Weighted cluster bounds for the spinless t–V model on a two-dimensional net with triangles, hexagons and three sites per cell at n = 1/2

Spinless fermions move on an infinite two-dimensional lattice with sites A, B and C in each cell. Each cell's bonds, with the far end's cell offset in brackets, are of four types:
  α: A–B, A–C, B–A(1,1), C–A(1,1)
  β: B–C
  γ: C–B(0,1)
  δ: A–A(1,1)
Coordination numbers are 6 for A, and 4 for B and C.

  H = Σ_bonds [−t T_ij + V q_i q_j],

with T_ij = c†_i c_j + h.c. and q_i = n_i − ½. Here t = 1 and V = 0.5. There are n = 1/2 fermions per site, or 3/2 per cell, and e is the ground-state energy per site. How well do clusters of 2 to 14 sites bound e from below?

Bounds are rounded outwards (lower ones down, upper ones up), and a tiny safety margin can shift even round values. Unless stated otherwise, gaps and percentages come from the printed numbers.

Single bonds. First write H as a sum of two-site operators h.
  α, 4 per cell (1 = A, 2 = B): h = −T_12 + 0.5 q_1 q_2. With N = 0 to 2 fermions the lowest levels are 0.125, −1.125 and 0.125.
  β, 1 per cell (1 = B, 2 = C): the same h as α.
  γ, 1 per cell (1 = C, 2 = B): the same h as α.
  δ, 1 per cell (1 = A, 2 = A): the same h as α.
The minima add, so e ≥ [4 × (−1.125) − 1.125 − 1.125 − 1.125]/3 = −2.6250.

Upper bounds come from trial states. Uncorrelated sites, filled at random, have energy 0. A Hartree–Fock state with about equal densities on equivalent sites gives e ≤ −0.9138. Separate strips holding 13/14 of the bonds, in matrix-product states of bond dimension 50, give e ≤ −0.8664. A gap is the distance from a lower bound to −0.9138, relative to the energy 0.9138 gained over the uncorrelated sites.

Anderson's clusters. Averaging a ground state over the lattice's symmetries keeps its energy and gives equivalent terms equal means. The equivalent sites are B ~ C. So if a cluster operator h has the same total coefficient, for each type of term, as one cell of H − μ Σ q_i, then 3e = ⟨h⟩, which is at least the lowest level λ of h over all sectors of particle number. Each bound has its own best μ, and a cluster's means refer to a mixture of the lowest states of h with the right density. Several clusters (I, II, …) may share h, and then their λ add. In equal sharing, each of them counts once for every symmetric copy that it has per cell. The table gives the lower bound on e when each total is shared equally, and when the shares are optimized. Sites are named by position, so B10 is site B of cell (1,0).
row | sites | shape | bonds | largest sector | equal weights | optimized | gap | seconds
(a) | A00 B00 C00; A00 B00 A11; A00 C00 B01 | triangle; triangle; path | 2α 1β; 2α 1δ; 1α 1γ | 3 | −1.7220 | −1.4318 | 57% | <0.1
(b) | A00 B00 C00; A00 B00 A11; B00 C00 B01 | triangle; triangle; path | 2α 1β; 2α 1δ; 1β 1γ | 3 | −1.6405 | −1.4524 | 59% | <0.1
(c) | A00 B00 C00 A11; A00 C00 B01 A11 | complete graph; triangle, one dangling site | 4α 1β 1δ; 2α 1γ 1δ | 6 | −1.3255 | −1.1251 | 23% | <0.1
(d) | A00 B00 C00 A11; A00 B00 C00 B01 | complete graph; triangle, one dangling site | 4α 1β 1δ; 2α 1β 1γ | 6 | −1.4760 | −1.0859 | 19% | <0.1
(e) | A00 B00 C00 B01 A11 | four triangles, one dangling site | 4α 1β 1γ 1δ | 10 | −1.1005 | −1.0738 | 18% | <0.1
(f) | A00 B00 C00 B01 A11 C11 | four triangles, two dangling sites | 5α 1β 1γ 1δ | 20 | −1.2574 | −1.0738 | 18% | 0.1
(g) | C00 A01 B01 C01 B02 A12 | four triangles, two dangling sites | 4α 1β 2γ 1δ | 20 | −1.1529 | −1.0726 | 17% | <0.1
(h) | A00 B00 C00 B01 A11 B11 C11 | five triangles, one dangling site | 6α 2β 1γ 1δ | 35 | −1.2030 | −1.0727 | 17% | 0.2
(i) | B00 C10 A11 B11 C11 B12 A22 | four triangles, three dangling sites | 5α 1β 2γ 1δ | 35 | −1.1792 | −1.0618 | 16% | 0.1
(j) | A00 B00 C00 B01 A11 B11 C11 A22 | eight triangles, one dangling site | 8α 2β 1γ 2δ | 70 | −1.0976 | −1.0351 | 13% | 0.3
(k) | A00 B00 C00 B01 A11 B11 C11 B12 A22 | eight triangles, two dangling sites | 8α 2β 2γ 2δ | 126 | −1.0851 | −1.0337 | 13% | 0.2
(l) | A00 B00 C00 B01 A11 B11 C11 A12 B12 A22 | eight triangles, 6-ring | 10α 2β 2γ 2δ | 252 | −1.1096 | −1.0211 | 12% | 0.5
(m) | A00 B00 C00 B01 C10 A11 B11 C11 B12 A22 | eight triangles, three dangling sites | 8α 2β 3γ 2δ | 252 | −1.1089 | −1.0154 | 11% | 0.6
(n) | A00 B00 C00 A01 B01 C01 A11 B11 C11 A12 B12 A22 | twelve triangles, 6-ring | 13α 3β 2γ 3δ | 924 | −1.0479 | −0.9809 | 7.3% | 5
(o) | A00 B00 C00 C10 A11 B11 C11 B12 A22 B22 C22 A33 | twelve triangles, two dangling sites | 12α 3β 2γ 3δ | 924 | −1.0501 | −0.9910 | 8.4% | 1
(p) | A00 B00 C00 A01 B01 C01 A11 B11 C11 A12 B12 C12 A22 A23 | 16 triangles, 6-ring | 16α 4β 2γ 4δ | 3432 | −1.0405 | −0.9731 | 6.5% | 3
With equal weights (f), (g), (h), (i), (l) and (m) each lose to some smaller cluster. Optimized, (j) with 8 sites beats every equal-weight row. At equal size, optimized (i) beats (h) and (m) beats (l) despite having fewer bonds.

Number the sites as listed, from 1. Row (a) has bonds α 12 13, β 23 in I, α 12 23, δ 13 in II and α 12, γ 23 in III. Its optimized weights, at μ = 2.25, round to
  h on I = −1.79(T_12 + T_13)/2 − T_23 − 0.32(q_1 q_2 + q_1 q_3)/2 + 0.5 q_2 q_3 − 0.64 q_1 − 2.34(q_2 + q_3)/2.
  h on II = −1.67(T_12 + T_23)/2 − T_13 + 2.31(q_1 q_2 + q_2 q_3)/2 + 0.5 q_1 q_3 − 1.75(q_1 + q_3)/2 − 0.9 q_2.
  h on III = −0.54 T_12 − T_23 + 0.01 q_1 q_2 + 0.5 q_2 q_3 + 0.14 q_1 − 0.68 q_2 − 0.58 q_3.
With 0, 1, 2, … fermions the lowest levels are about 1.53, −1.446, −1.446, −1.445 on I; 2.03, −1.576, −1.575, −0.62 on II; 0.69, −1.272, −1.276, −0.43 on III. The proved minima give e ≥ [−1.4458 − 1.5757 − 1.2765]/3 ≥ −1.4327. A separate certificate, not shown, has less rounded coefficients, and its own minima over all particle numbers give −1.4318.

Row (e) has bonds α 12 13 25 35, β 23, γ 34, δ 15. Its optimized weights, at μ = 1.92, round to
  h = −1.96(T_12 + T_25)/2 − 2.04(T_13 + T_35)/2 − T_23 − T_34 − T_15 + 0.69(q_1 q_2 + q_2 q_5)/2 + 1.31(q_1 q_3 + q_3 q_5)/2 + 0.5 q_2 q_3 + 0.5 q_3 q_4 + 0.5 q_1 q_5 − 1.92(q_1 + q_5)/2 − 0.92 q_2 − 1.92 q_3 − q_4.
The levels are about 3.75, −1.48, −3.222, −3.221, −2.87, −2.01. The proved minimum gives e ≥ −3.2218/3 ≥ −1.0740. A separate certificate with less rounded coefficients gives −1.0738.

Row (g) has bonds α 23 24 36 46, β 34, γ 13 45, δ 26. Its optimized weights, at μ = 0.49, round to
  h = −4(T_23 + T_24 + T_36 + T_46)/4 − T_34 − (T_13 + T_45)/2 − T_26 + 2(q_2 q_3 + q_2 q_4 + q_3 q_6 + q_4 q_6)/4 + 0.5 q_3 q_4 + 0.5(q_1 q_3 + q_4 q_5)/2 + 0.5 q_2 q_6 − 0.49(q_2 + q_6)/2 + 0.42(q_1 + q_5)/2 − 1.4(q_3 + q_4)/2.
The levels are about 1.61, −2.73, −3.212, −3.218, −2.40, −1.37, 0.14. The proved minimum gives e ≥ −3.2176/3 ≥ −1.0726.

Row (k) has bonds α 12 13 25 35 56 57 69 79, β 23 67, γ 34 78, δ 15 59. In its certificate, at μ = 0.63, h is the sum over rows of the coefficient times the average of the operators.
operators | equal share | mean at equal shares (uncertified) | optimized coefficient, rounded
T_ij on α bonds, total −4:
  T_12, T_69 | 1/4 | 0.44 | −0.46
  T_13, T_79 | 1/4 | 0.35 | −1.11
  T_25, T_56 | 1/4 | 0.42 | −0.91
  T_35, T_57 | 1/4 | 0.27 | −1.52
q_i q_j on α bonds, total 2:
  q_1 q_2, q_6 q_9 | 1/4 | −0.06 | 0.21
  q_1 q_3, q_7 q_9 | 1/4 | −0.03 | 0.43
  q_2 q_5, q_5 q_6 | 1/4 | −0.04 | 0.61
  q_3 q_5, q_5 q_7 | 1/4 | −0.01 | 0.75
q_i on A, total −0.63:
  q_1, q_9 | 2/3 | −0.03 | −0.38
  q_5 | 1/3 | −0.16 | −0.25
q_i on B and C, total −1.26:
  q_2, q_6 | 1/3 | −0.03 | −0.48
  q_3, q_7 | 1/3 | −0.08 | −0.93
  q_4, q_8 | 1/3 | 0.22 | 0.15
The terms that leave no choice add −(T_23 + T_67)/2 − (T_34 + T_78)/2 − (T_15 + T_59)/2 + 0.5(q_2 q_3 + q_6 q_7)/2 + 0.5(q_3 q_4 + q_7 q_8)/2 + 0.5(q_1 q_5 + q_5 q_9)/2.
The levels are about 1.82, −1.07, −2.68, −2.94, −3.102, −3.100, −3.094, −2.46, −1.69, −0.07. The proved minimum gives e ≥ −3.1017/3 = −1.0339. A separate certificate with less rounded coefficients gives −1.0337. Equal weights let ⟨q_4⟩ exceed ⟨q_3⟩ by 0.30, and the optimum brings both to about 0.07.

Reweighting (k) gains 0.0514, or 30% of its gap at equal weights. By the unrounded bounds of separate runs, reweighting only q_i gives 50% of that gain, only T_ij gives 26% and only q_i q_j gives 16%. Reweighting all but q_i gives 28%, all but T_ij gives 68% and all but q_i q_j gives 99%.

The gap 0.1199 of (k) splits among the terms of H by the difference of their uncertified means:
term | coefficient per site | mean in the bound | in the best trial state | part of the gap
T_ij on α bonds | −4/3 | 0.3749 | 0.3554 | 0.0260
T_ij on β bonds | −1/3 | 0.2060 | 0.2215 | −0.0052
T_ij on γ bonds | −1/3 | 0.7913 | 0.6159 | 0.0585
T_ij on δ bonds | −1/3 | 0.4083 | 0.3475 | 0.0203
q_i q_j on α bonds | 2/3 | −0.0504 | −0.0383 | 0.0081
q_i q_j on β bonds | 1/6 | −0.0115 | −0.0089 | 0.0004
q_i q_j on γ bonds | 1/6 | −0.1543 | −0.0915 | 0.0105
q_i q_j on δ bonds | 1/6 | −0.0241 | −0.0168 | 0.0012
These approximate parts add up to 0.1198.

Result: −0.9731 ≤ e ≤ −0.9138, a gap of 6.5%. The lower bound comes from row (p), by a separate certificate that is not shown.